H₇⁶⁺ as a centred octahedron: a lower bound from the local energy, built term by term

An electron moves around these fixed nuclei, with positions (x, y, z) in bohr:
  1: charge 1 at (0, 0, 0)
  2: charge 1 at (1, 0, 0)
  3: charge 1 at (0, 1, 0)
  4: charge 1 at (−1, 0, 0)
  5: charge 1 at (0, −1, 0)
  6: charge 1 at (0, 0, 1)
  7: charge 1 at (0, 0, −1)
E is the ground-state energy. In atomic units, without the constant repulsion between the nuclei, H = −∇²/2 + V, where V is the sum over the nuclei of −(charge)/(distance from the nucleus). Write Δ for ∇².
A variational calculation with many Gaussians gives E ≈ −5.9001 (computed). The task is to prove a lower bound without a basis set.

Terms that are alike share a coefficient, and are written as sums:
  Σ is over all the nuclei
  Σ_A is over nucleus 1
  Σ_B is over nuclei 2, 3, 4, 5, 6 and 7
  Σ_K is over the pairs (1, 2), (1, 3), (1, 4), (1, 5), (1, 6) and (1, 7), 1.0 apart
  Σ_L is over the pairs (2, 3), (2, 5), (2, 6), (2, 7), (3, 4), (3, 6), (3, 7), (4, 5), (4, 6), (4, 7), (5, 6) and (5, 7), 1.4 apart
  Σ_T is over the triples (1, 2, 3), (1, 2, 5), (1, 2, 6), (1, 2, 7), (1, 3, 4), (1, 3, 6), (1, 3, 7), (1, 4, 5), (1, 4, 6), (1, 4, 7), (1, 5, 6) and (1, 5, 7)
  Σ_U is over the triples (2, 3, 6), (2, 3, 7), (2, 5, 6), (2, 5, 7), (3, 4, 6), (3, 4, 7), (4, 5, 6) and (4, 5, 7)
Inside a sum, a, b and d are the electron's distances from the first, second and third nucleus. So |∇a| = 1 and Δa = 2/a, and c = ∇a·∇b is the cosine of the angle between the directions to the two nuclei. Also r² = x² + y² + z².

The local energy of φ = exp(−S) is
  W = Hφ/φ = V + ΔS/2 − |∇S|²/2.
For any state ψ, integration by parts gives ⟨ψ|H − W|ψ⟩ = ∫|∇ψ − ψ∇φ/φ|²/2 ≥ 0, so E ≥ inf W (Barta's inequality). Here S must be finite inside the region. It may have cusps, but no kink across a surface, which would add a delta function to W. W is concave in the coefficients of S, so optimizing them is a convex problem with one constraint for each configuration, and only a few constraints are active. Adding a multiple of f to S changes W at the rate Δf/2 − ∇S·∇f. It can raise the best bound by at most its coefficient times the sum of these rates, weighted by the active constraints' Lagrange multipliers. Limits are for ε → 0⁺. Where W diverges, the constraint is that its leading coefficient is not negative, and the rates are those of that coefficient. The rates use the printed coefficients. Multipliers and optimized values are only computed. The multipliers add up to 1, apart from those where W diverges, and negligible ones are left out. “Proved” means that W ≥ the bound was verified for all configurations by interval arithmetic on boxes, with 1/r as a coordinate far away, and with each pole bounded through its coefficient. Proved bounds are rounded down, and the gaps and their percentages come from the bounds and E as printed.

Start with S = α Σ_A(a) + β Σ_B(a), a product of orbitals on all the nuclei. W's poles at the nuclei must not be negative, so α ≥ 1 and β ≥ 1. But far away all the ∇a are parallel, so |∇S|² tends to at least 49, and the best bound is only −49/2. S needs each cusp only near its own nucleus.

Each new term comes from a scan of simple ones, with additive constants sized from the variational calculation. Every candidate in turn is added, with all the coefficients roughly optimized, and one is picked by how close its bound comes to the computed E, with a penalty for a long formula. The other candidates shown are sampled afterwards, favouring those that gain, but leaving out any that beat it or nearly tie. Pairs of the candidates shown are tried too, though some may be skipped. A pair is kept only if it looks clearly better than those tried that include the term picked and have no tiny coefficient. The search also tries dropping a term that it added earlier, or changing any additive constant in it. These tries are reported only when they are adopted.

Round 1. About 110 candidates are tried for a term γf, including these:
  f = Σ_K((a − b)²/(a + b)²), Δf = Σ_K(4(a − b)/(a(a + b)²) − 4(a − b)/(b(a + b)²) + 4(1 − c)/(a + b)² − 4(a − b)²/(a(a + b)³) − 4(a − b)²/(b(a + b)³) + 12(1 + c)(a − b)²/(a + b)⁴).
  f = ln(2 Σ_A(exp(−2a)) + Σ_B(exp(−2a))).
  f = Σ_L(ln(2 + (a − b)²)), Δf = Σ_L(4(a − b)/(a(2 + (a − b)²)) − 4(a − b)/(b(2 + (a − b)²)) + 4(1 − c)/(2 + (a − b)²) + 8(a − b)²(c − 1)/(2 + (a − b)²)²).
  f = Σ_B(√(2 + a²)), Δf = Σ_B(3/√(2 + a²) − a²/((2 + a²)√(2 + a²))).
  f = Σ_B(√(0.5 + a²)), Δf = Σ_B(3/√(0.5 + a²) − a²/((0.5 + a²)√(0.5 + a²))).
  f = Σ_A(1/(2 + a²)), Δf = Σ_A(8a²/(2 + a²)³ − 6/(2 + a²)²).
  f = Σ_K(a/(a + b)), Δf = Σ_K(2/(a(a + b)) − 2(2 + c)/(a + b)² − 2a/(b(a + b)²) + 4a(1 + c)/(a + b)³).
With all the coefficients optimized again:
  f | best γ | bound
  Σ_K((a − b)²/(a + b)²) | −0.19 | −7.35
  ln(2 Σ_A(exp(−2a)) + Σ_B(exp(−2a))) | −0.60 | −5.99
  Σ_L(ln(2 + (a − b)²)) | −0.30 | −6.54
  Σ_B(√(2 + a²)) | −1.5 | −6.42
  Σ_B(√(0.5 + a²)) | −1.7 | −6.46
  Σ_A(1/(2 + a²)) | no gain (meaning under about 1% of what is left to gain)
  Σ_K(a/(a + b)) | no gain
Keep ln(2 Σ_A(exp(−2a)) + Σ_B(exp(−2a))), so that S = α Σ_A(a) + β Σ_B(a) + γ ln(2 Σ_A(exp(−2a)) + Σ_B(exp(−2a))).
With γ = −0.594, β = 0.256 and α = 0.156, E ≥ −5.993 is proved, which leaves a gap of 0.093 to the computed E.
At the optimum, the active constraints are:
  (1) (0.41, 0.41, 0.41), 0.71 from nucleus 1: multiplier 0.9
  (2) (0, 0, 1.21), 0.21 from nucleus 6: multiplier 0.1
  (3) (ε, 0, 0), on nucleus 1: εW → α − 1.42γ − 1 (to three digits), multiplier 0.39

Round 2. About 70 candidates are tried for a term δf, including these:
  f = Σ_B(a²/(2 + a)), Δf = Σ_B(6/(2 + a) − 6a/(2 + a)² + 2a²/(2 + a)³).
  f = Σ_L((a − b)⁴), Δf = Σ_L(8(a − b)³/a − 8(a − b)³/b + 24(1 − c)(a − b)²).
  f = Σ_U(1/(a + b + d)).
  f = Σ_A(1/(0.5 + a²)), Δf = Σ_A(8a²/(0.5 + a²)³ − 6/(0.5 + a²)²).
  f = Σ_U(ln(a + b + d)).
  f = Σ_T(1/(a + b + d)).
  f = Σ_K(b/(0.2 + a)), Δf = Σ_K(2/(b(0.2 + a)) − 2b/(a(0.2 + a)²) − 2c/(0.2 + a)² + 2b/(0.2 + a)³).
With all the coefficients optimized again:
  f | rates at (1), (2), (3) | weighted sum | best δ | bound
  Σ_B(a²/(2 + a)) | 0.78, −4.2, 0 | 0.28 | 0.17 | −5.956
  Σ_L((a − b)⁴) | 7.5, −120, 0 | −5.3 | −0.0021 | −5.982
  Σ_U(1/(a + b + d)) | 0.10, 1.8, 0 | 0.27 | 0.10 | −5.972
  Σ_A(1/(0.5 + a²)) | 1.3, 1.6, 0 | 1.3 | 0.015 | −5.975
  Σ_U(ln(a + b + d)) | 0.15, −6.1, 0 | −0.48 | −0.055 | −5.972
  Σ_T(1/(a + b + d)) | 1.7, 4.1, −3.0 | 0.77 | 0.031 | −5.969
  Σ_K(b/(0.2 + a)) | 8.3, 4.4, −150 | −51 | −0.00069 | −5.977
Keep Σ_B(a²/(2 + a)), so that S = α Σ_A(a) + β Σ_B(a) + γ ln(2 Σ_A(exp(−2a)) + Σ_B(exp(−2a))) + δ Σ_B(a²/(2 + a)).
With δ = 0.17, γ = −0.647, β = 0.155 and α = 0.08, E ≥ −5.959 is proved, which leaves a gap of 0.059.
At the optimum, the active constraints are:
  (1) (0, 0.5, 0), 0.50 from nuclei 1 and 3: multiplier 0.54
  (2) (0, 1.35, 0), 0.35 from nucleus 3: multiplier 0.29
  (3) (0.4, 0.4, 0.4), 0.69 from nucleus 1: multiplier 0.17
  (4) (ε, 0, 0), on nucleus 1: εW → α − 1.42γ − 1 (to three digits), multiplier 0.062

Round 3. About 50 candidates are tried for a term ηf, including these:
  f = Σ_L((a − b)²), Δf = Σ_L(12 − 4a/b − 4b/a − 4c).
  f = Σ_K((a − b)²), Δf = Σ_K(12 − 4a/b − 4b/a − 4c).
  f = 1/(0.2 + r²), Δf = 8r²/(0.2 + r²)³ − 6/(0.2 + r²)².
  f = Σ_K(ab/(0.2 + a + b)), Δf = Σ_K(2a/(b(0.2 + a + b)) + 2b/(a(0.2 + a + b)) + 2c/(0.2 + a + b) − 2a(2 + c)/(0.2 + a + b)² − 2b(2 + c)/(0.2 + a + b)² + 4ab(1 + c)/(0.2 + a + b)³).
  f = 1/(0.5 + r²), Δf = 8r²/(0.5 + r²)³ − 6/(0.5 + r²)².
One more from the sample is left out, because its weighted sum of rates is unreliable.
With all the coefficients optimized again:
  f | rates at (1), (2), (3), (4) | weighted sum | best η | bound
  Σ_L((a − b)²) | 6.62, −16.2, 5.04, 0 | −0.27 | no gain
  Σ_K((a − b)²) | 3.3, −2.3, 4.4, −12 | 1.1 | 0.00069 | −5.956
  1/(0.2 + r²) | 1.5, 1.9, 4.4, 0 | 2.1 | 0.0069 | −5.949
  Σ_K(ab/(0.2 + a + b)) | 1.5, −5.0, −0.93, 5.0 | −0.49 | no gain
  1/(0.5 + r²) | −1.03, 1.38, 1.23, 0 | 0.053 | no gain
Keep 1/(0.2 + r²), so that S = α Σ_A(a) + β Σ_B(a) + γ ln(2 Σ_A(exp(−2a)) + Σ_B(exp(−2a))) + δ Σ_B(a²/(2 + a)) + η/(0.2 + r²).
With η = 0.007, δ = 0.16, γ = −0.647, β = 0.153 and α = 0.12, E ≥ −5.95 is proved, which leaves a gap of 0.050.
At the optimum, the active constraints are:
  (1) (0, 0.46, 0), 0.46 from nucleus 1: multiplier 0.45
  (2) (0.65, 0.65, 0.65), 0.98 from nuclei 2, 3 and 6: multiplier 0.43
  (3) (0, 1.133, 0), 0.13 from nucleus 3: multiplier 0.07
  (4) (0, 0.2, 0), 0.20 from nucleus 1: multiplier 0.05

Round 4. About 45 candidates are tried for a term ζf, including these:
  f = Σ_L((a − b)⁴).
  f = Σ_L(ln(0.2 + (a − b)²)), Δf = Σ_L(4(a − b)/(a(0.2 + (a − b)²)) − 4(a − b)/(b(0.2 + (a − b)²)) + 4(1 − c)/(0.2 + (a − b)²) + 8(a − b)²(c − 1)/(0.2 + (a − b)²)²).
  f = Σ_T(abd/(a + b + d)²).
  f = Σ_B(ln(0.2 + a)), Δf = Σ_B(2/(a(0.2 + a)) − 1/(0.2 + a)²).
With all the coefficients optimized again:
  f | rates at (1), (2), (3), (4) | weighted sum | best ζ | bound
  Σ_L((a − b)⁴) | 17, −3.3, −240, 3.7 | −10 | −0.0012 | −5.943
  Σ_L(ln(0.2 + (a − b)²)) | 1.9, 24, −24, 65 | 13 | 0.00082 | −5.944
  Σ_T(abd/(a + b + d)²) | 0.34, −1.6, 1.8, 5.8 | −0.12 | −0.0076 | −5.948
  Σ_B(ln(0.2 + a)) | 2.85, −4.00, 5.65, 2.58 | 0.087 | no gain
Keep Σ_L((a − b)⁴), so that S = α Σ_A(a) + β Σ_B(a) + γ ln(2 Σ_A(exp(−2a)) + Σ_B(exp(−2a))) + δ Σ_B(a²/(2 + a)) + η/(0.2 + r²) + ζ Σ_L((a − b)⁴).
With ζ = −0.001, η = 0.01, δ = 0.17, γ = −0.628, β = 0.143 and α = 0.173, E ≥ −5.945 is proved, which leaves a gap of 0.045.
At the optimum, the active constraints are:
  (1) (0, 0, 0.53), 0.47 from nucleus 6: multiplier 0.48
  (2) (0.58, 0.58, 0.58), 0.92 from nuclei 2, 3 and 6: multiplier 0.26
  (3) (0, 0, 1.33), 0.33 from nucleus 6: multiplier 0.19
  (4) (0.2, 0, 0), 0.20 from nucleus 1: multiplier 0.07

Round 5. About 40 candidates are tried for a term κf, including these:
  f = ln(Σ(1/(0.3 + a)²)), for which, with m for the sum, ∇m = Σ((−2/(0.3 + a)³)∇a), Δm = Σ(6/(0.3 + a)⁴ − 4/(a(0.3 + a)³)) and Δf = Δm/m − |∇m|²/m².
  f = Σ_K(ab/(0.2 + a + b)).
  f = Σ_K(1/(a² + b²)), Δf = Σ_K(−12/(a² + b²)² + 8a²/(a² + b²)³ + 8b²/(a² + b²)³ + 16abc/(a² + b²)³).
  f = Σ_K((a − b)⁴), Δf = Σ_K(8(a − b)³/a − 8(a − b)³/b + 24(1 − c)(a − b)²).
With all the coefficients optimized again:
  f | rates at (1), (2), (3), (4) | weighted sum | best κ | bound
  ln(Σ(1/(0.3 + a)²)) | 0.030, 1.7, 2.3, −4.0 | 0.61 | 0.0066 | −5.940
  Σ_K(ab/(0.2 + a + b)) | 1.37, −2.84, −4.86, 11.9 | −0.17 | −0.017 | −5.940
  Σ_K(1/(a² + b²)) | −20, 6.9, 5.9, −13 | −7.6 | −0.0015 | −5.937
  Σ_K((a − b)⁴) | 2.9, 1.4, −9.1, −11 | −0.74 | −0.0044 | −5.942
Keep Σ_K(1/(a² + b²)), so that S = α Σ_A(a) + β Σ_B(a) + γ ln(2 Σ_A(exp(−2a)) + Σ_B(exp(−2a))) + δ Σ_B(a²/(2 + a)) + η/(0.2 + r²) + ζ Σ_L((a − b)⁴) + κ Σ_K(1/(a² + b²)).
With κ = −0.0015, ζ = −0.0017, η = 0.007, δ = 0.196, γ = −0.606, β = 0.133 and α = 0.163, E ≥ −5.938 is proved, which leaves a gap of 0.038.
At the optimum, the active constraints are:
  (1) (0, 0.52, 0.52), 0.71 from nuclei 3 and 6: multiplier 0.59
  (2) (0.56, 0, 0), 0.44 from nucleus 2: multiplier 0.17
  (3) (0, 0, 1.28), 0.28 from nucleus 6: multiplier 0.14
  (4) (0, 0.15, 0), 0.15 from nucleus 1: multiplier 0.07
  (5) (2.8, 0, 0), 1.8 from nucleus 2: multiplier 0.03

Round 6. About 35 candidates are tried for a term νf, including these:
  f = Σ_K((a − b)⁴).
  f = Σ_A(1/(0.5 + a²)).
  f = Σ_L((a − b)²/(a + b)²), Δf = Σ_L(4(a − b)/(a(a + b)²) − 4(a − b)/(b(a + b)²) + 4(1 − c)/(a + b)² − 4(a − b)²/(a(a + b)³) − 4(a − b)²/(b(a + b)³) + 12(1 + c)(a − b)²/(a + b)⁴).
  f = Σ_K((a − b)²/(a + b)²).
  f = Σ_K((a − b)²).
With all the coefficients optimized again:
  f | rates at (1), (2), (3), (4), (5) | weighted sum | best ν | bound
  Σ_K((a − b)⁴) | 1.4, 3.0, −11, −34, −1.1 | −2.6 | −0.0087 | −5.924
  Σ_A(1/(0.5 + a²)) | 1.3, −0.40, 1.5, −9.2, 0.26 | 0.27 | 0.038 | −5.931
  Σ_L((a − b)²/(a + b)²) | 2.2, −3.2, 0.87, 5.2, 0.75 | 1.3 | 0.0012 | −5.936
  Σ_K((a − b)²/(a + b)²) | 3.1, 4.9, 0.97, −48, 0.18 | −0.56 | −0.0012 | −5.936
  Σ_K((a − b)²) | 3.9, 3.4, −3.5, −38, 0.10 | −0.27 | −0.0033 | −5.936
Keep Σ_K((a − b)⁴), so that S = α Σ_A(a) + β Σ_B(a) + γ ln(2 Σ_A(exp(−2a)) + Σ_B(exp(−2a))) + δ Σ_B(a²/(2 + a)) + η/(0.2 + r²) + ζ Σ_L((a − b)⁴) + κ Σ_K(1/(a² + b²)) + ν Σ_K((a − b)⁴).
With ν = −0.009, κ = −0.006, ζ = −0.0026, η = −0.006, δ = 0.2, γ = −0.527, β = 0.1757 and α = 0.046, E ≥ −5.925 is proved, which leaves a gap of 0.025.
At the optimum, the active constraints are:
  (1) (0.62, 0.33, 0), 0.50 from nucleus 2: multiplier 0.5592
  (2) (0.18, 0.18, 0.18), 0.31 from nucleus 1: multiplier 0.21
  (3) (1.36, 0, 0), 0.36 from nucleus 2: multiplier 0.21
  (4) (0, 0, 3.4), 2.4 from nucleus 6: multiplier 0.02
  (5) (0.06, 0.06, 0.06), 0.10 from nucleus 1: multiplier 0.0008

Round 7. The term 1/(0.2 + r²) now adds little, as the others alone can reach −5.9239.
Drop it, so that S = α Σ_A(a) + β Σ_B(a) + γ ln(2 Σ_A(exp(−2a)) + Σ_B(exp(−2a))) + δ Σ_B(a²/(2 + a)) + ζ Σ_L((a − b)⁴) + κ Σ_K(1/(a² + b²)) + ν Σ_K((a − b)⁴).
With ν = −0.01, κ = −0.004, ζ = −0.002, δ = 0.19, γ = −0.549, β = 0.1666 and α = 0.1016, E ≥ −5.925 is proved, which leaves a gap of 0.025.
At the optimum, the active constraints are:
  (1) (0.32, 0.61, 0), 0.50 from nucleus 3: multiplier 0.52
  (2) (0.17, 0.17, 0.17), 0.29 from nucleus 1: multiplier 0.2
  (3) (0, 1.35, 0), 0.35 from nucleus 3: multiplier 0.2
  (4) (0.6, 0, 0.6), 0.72 from nuclei 2 and 6: multiplier 0.06
  (5) (0, 3, 0), 2.0 from nucleus 3: multiplier 0.02

Round 8. About 35 candidates are tried for a term ηf, including these:
  f = 1/Σ(1/(0.3 + a)), for which, with m for the sum, ∇m = Σ((−1/(0.3 + a)²)∇a), Δm = Σ(2/(0.3 + a)³ − 2/(a(0.3 + a)²)) and Δf = 2|∇m|²/m³ − Δm/m².
  f = Σ_L(1/(a² + b²)), Δf = Σ_L(−12/(a² + b²)² + 8a²/(a² + b²)³ + 8b²/(a² + b²)³ + 16abc/(a² + b²)³).
  f = 1/(2 + r²), Δf = 8r²/(2 + r²)³ − 6/(2 + r²)².
  f = Σ_T(abd/(a + b + d)³).
  f = Σ_K((a − b)²).
  f = Σ_L(1/(0.5 + ab)), Δf = Σ_L(−2a/(b(0.5 + ab)²) − 2b/(a(0.5 + ab)²) − 2c/(0.5 + ab)² + 2a²/(0.5 + ab)³ + 2b²/(0.5 + ab)³ + 4abc/(0.5 + ab)³).
  f = Σ_K(b/(0.2 + a)).
With all the coefficients optimized again:
  f | rates at (1), (2), (3), (4), (5) | weighted sum | best η | bound
  1/Σ(1/(0.3 + a)) | 0.0039, 0.092, −0.18, −0.065, −0.39 | −0.027 | −0.19 | −5.9208
  Σ_L(1/(a² + b²)) | −2.4, −5.5, 7.0, 0.15, 1.3 | −0.91 | −0.0048 | −5.9211
  1/(2 + r²) | −0.045, −0.49, 0.42, 0.14, 0.15 | −0.026 | −0.11 | −5.9220
  Σ_T(abd/(a + b + d)³) | −0.26, 0.10, −0.15, −0.23, −0.028 | −0.16 | −0.033 | −5.9210
  Σ_K((a − b)²) | 3.8, −4.8, −2.3, 3.0, 0.093 | 0.74 | 0.0048 | −5.9221
  Σ_L(1/(0.5 + ab)) | −1.5, −2.6, 15, 3.9, 2.6 | 2.0 | 0.00079 | −5.9226
  Σ_K(b/(0.2 + a)) | 8.5, −0.74, 2.6, 6.6, 0.058 | 5.2 | 0.0011 | −5.9194
Keep Σ_K(b/(0.2 + a)), so that S = α Σ_A(a) + β Σ_B(a) + γ ln(2 Σ_A(exp(−2a)) + Σ_B(exp(−2a))) + δ Σ_B(a²/(2 + a)) + ζ Σ_L((a − b)⁴) + κ Σ_K(1/(a² + b²)) + ν Σ_K((a − b)⁴) + η Σ_K(b/(0.2 + a)).
With η = 0.001, ν = −0.0105, κ = −0.003, ζ = −0.0015, δ = 0.193, γ = −0.562, β = 0.16 and α = 0.104, E ≥ −5.9202 is proved, which leaves a gap of 0.020.

In all, S = 0.104 Σ_A(a) + 0.16 Σ_B(a) − 0.562 ln(2 Σ_A(exp(−2a)) + Σ_B(exp(−2a))) + 0.193 Σ_B(a²/(2 + a)) − 0.0015 Σ_L((a − b)⁴) − 0.003 Σ_K(1/(a² + b²)) − 0.0105 Σ_K((a − b)⁴) + 0.001 Σ_K(b/(0.2 + a))
gives E ≥ −5.9202. The gap is 0.34% of the binding energy, −E.